Casimir bounds for V₇ as a pair of butterflies sharing a body site

Sites 1, 3…7 are V⁴⁺ (s = 1/2); site 2 is V³⁺ (s = 1). H = Σ J Sᵢ·Sⱼ over 10 bonds (model values, cm⁻¹):
J = 200 on 1–4, 1–5, 3–6, 3–7
J = 60 on 2–4, 2–5, 2–6, 2–7
J = 40 on 1–2, 2–3
Bound E₀, the lowest of its 192 energies, by splitting H into solvable pieces.

Bounds are rounded outwards (lower ones down, upper ones up). Gaps, the slack and its shares come from the printed numbers.

If H is a sum of pieces, E₀ is at least the sum of their lowest eigenvalues. S(A) sums the spins on the sites A, so S(A)² = Σ s(s+1) + 2Σ Sᵢ·Sⱼ. Two such spins of sizes a and b, coupled to c (written a ⊗ b → c), have S(A)·S(B) = [c(c+1) − a(a+1) − b(b+1)]/2. Images are under the 8 symmetries generated by (6 7), (4 5) and (1 3)(4 6)(5 7).

Minimizing each bond, E₀ ≥ −2×40×(1/2)×(1 + 1) − 4×200×(1/2)×(1/2 + 1) − 4×60×(1/2)×(1 + 1) = −920. That would need S₂·S(1,3…7) = −6×1 = −6, below its minimum −4.

A star is a site with some of its neighbours. A linear program shares the couplings among stars:
  60 S₂·S(4,5,6,7) ≥ −60×1×(2 + 1) = −180
  40 S₁·S(2,4,5) ≥ −40×(1/2)×(2 + 1) = −60; likewise S₃·S(2,6,7)
  160 S₁·S(4,5) ≥ −160×(1/2)×(1 + 1) = −160; likewise S₃·S(6,7)
Pairs in several pieces get their full J: 160 + 40 = 200 on 1–4 (and pairs equivalent by symmetry). So E₀ ≥ −180 − 2×60 − 2×160 = −620. Triangles such as S(1,2,4)² gain nothing. Bicliques such as S(1,2)·S(4,5) gain nothing.

S(A)², S(B)² and S(A)·S(B) commute, so mixed pieces are solvable too, bonded or not:
  140 S₁·S(4,5) ≥ −140×(1/2)×(1 + 1) = −140; likewise S₃·S(6,7)
  60 S₄·S(1,2) + 10 S(1,2)² is least at 1/2 ⊗ 3/2 → 1: 60×(−1.25) + 10×3.75 = −37.5 [4 images]
Pairs in several pieces get their full J: 2×20 = 40 on 1–2; 140 + 60 = 200 on 1–4 (and pairs equivalent by symmetry). Subtract the squares' s(s+1) terms, 40×0.75 + 40×2 = 110. So E₀ ≥ −2×140 − 4×37.5 − 110 = −540.

Any state's mean energy bounds E₀ from above. A collinear state with 4, 5, 6, 7 down frustrates 1–2, 2–3 and gives −4×50 − 4×30 + 2×20 = −280. In a coupled state Sᵢ acts as gᵢS(A) (projection theorem), with g = 1 at first. Joining A to B adds the energy K times the product S(A)·S(B), where K = Σ J gᵢgⱼ over the bonds between them:
  Align S(4,5) to 1: g = 1/2.
  Align S(6,7) to 1: g = 1/2.
  S₃ with S(6,7), 1/2 ⊗ 1 → 1/2: product (0.75 − 0.75 − 2)/2 = −1, K = 2×200×(1/2) = 200, energy −200; g scales by (0.75 − 1)/0.75 = −1/3 and 4/3.
  S₂ with S(3,6,7), 1 ⊗ 1/2 → 1/2: product (0.75 − 2 − 0.75)/2 = −1, K = 40×(−1/3) + 2×60×(2/3) = 200/3, energy −200/3; g scales by (2 − 1)/0.75 = 4/3 and −1/3.
  S₁ with S(2,3,6,7), 1/2 ⊗ 1/2 → 1: product (2 − 0.75 − 0.75)/2 = 0.25, K = 40×(4/3) = 160/3, energy 40/3; g scales by 1/2 and 1/2.
  S(1,2,3,6,7) with S(4,5), 1 ⊗ 1 → 0: product (0 − 2 − 2)/2 = −2, K = 2×200×(1/2)×(1/2) + 2×60×(1/2)×(2/3) = 140, energy −280.
So E₀ ≤ −200 − 200/3 + 40/3 − 280 = −1600/3, with S = 0.

method | certified E₀ | relative gap to −533.866
10 bonds | ≥ −920.00 | 72%
+ 69 stars | ≥ −620.00 | 16%
+ 4 triangles | ≥ −620.00 | 16%
+ 2 bicliques | ≥ −620.00 | 16%
6 pieces as above | ≥ −540.00 | 1.1%
SDP, ⟨O†O⟩ ≥ 0 for O linear in the spins (7 moments, <0.1 s) | ≥ −795.96 | 49%
SDP, O quadratic (35 moments, <0.1 s) | ≥ −533.868 | <0.001%
collinear | ≤ −280.00 | 48%
coupled | ≤ −533.33 | 0.10%
diagonalization (blocks ≤ 19, <0.1 s) | −533.867 to −533.866 | 0

Uncertified ⟨Sᵢ·Sⱼ⟩, averaged over images, in the ground state (coupled state in brackets): 0.359 (0.333) on 1–2, −0.499 (−0.500) on 1–4, −0.679 (−0.667) on 2–4. The last split's slack, −533.866 + 540 = 6.134, divides among its pieces by how far their means in that state (from unrounded correlations) exceed their minima:
piece | mean | minimum | share with images
60 S₄·S(1,2) + 10 S(1,2)² | −36.05 | −37.5 | 95%
140 S₁·S(4,5) | −139.83 | −140 | 6%
Rounding makes the shares total 101%.

Diagonalization finds S = 0 for the ground state. It puts other total spins, led by 1, above −467.96, so at least 65.906 cm⁻¹ higher.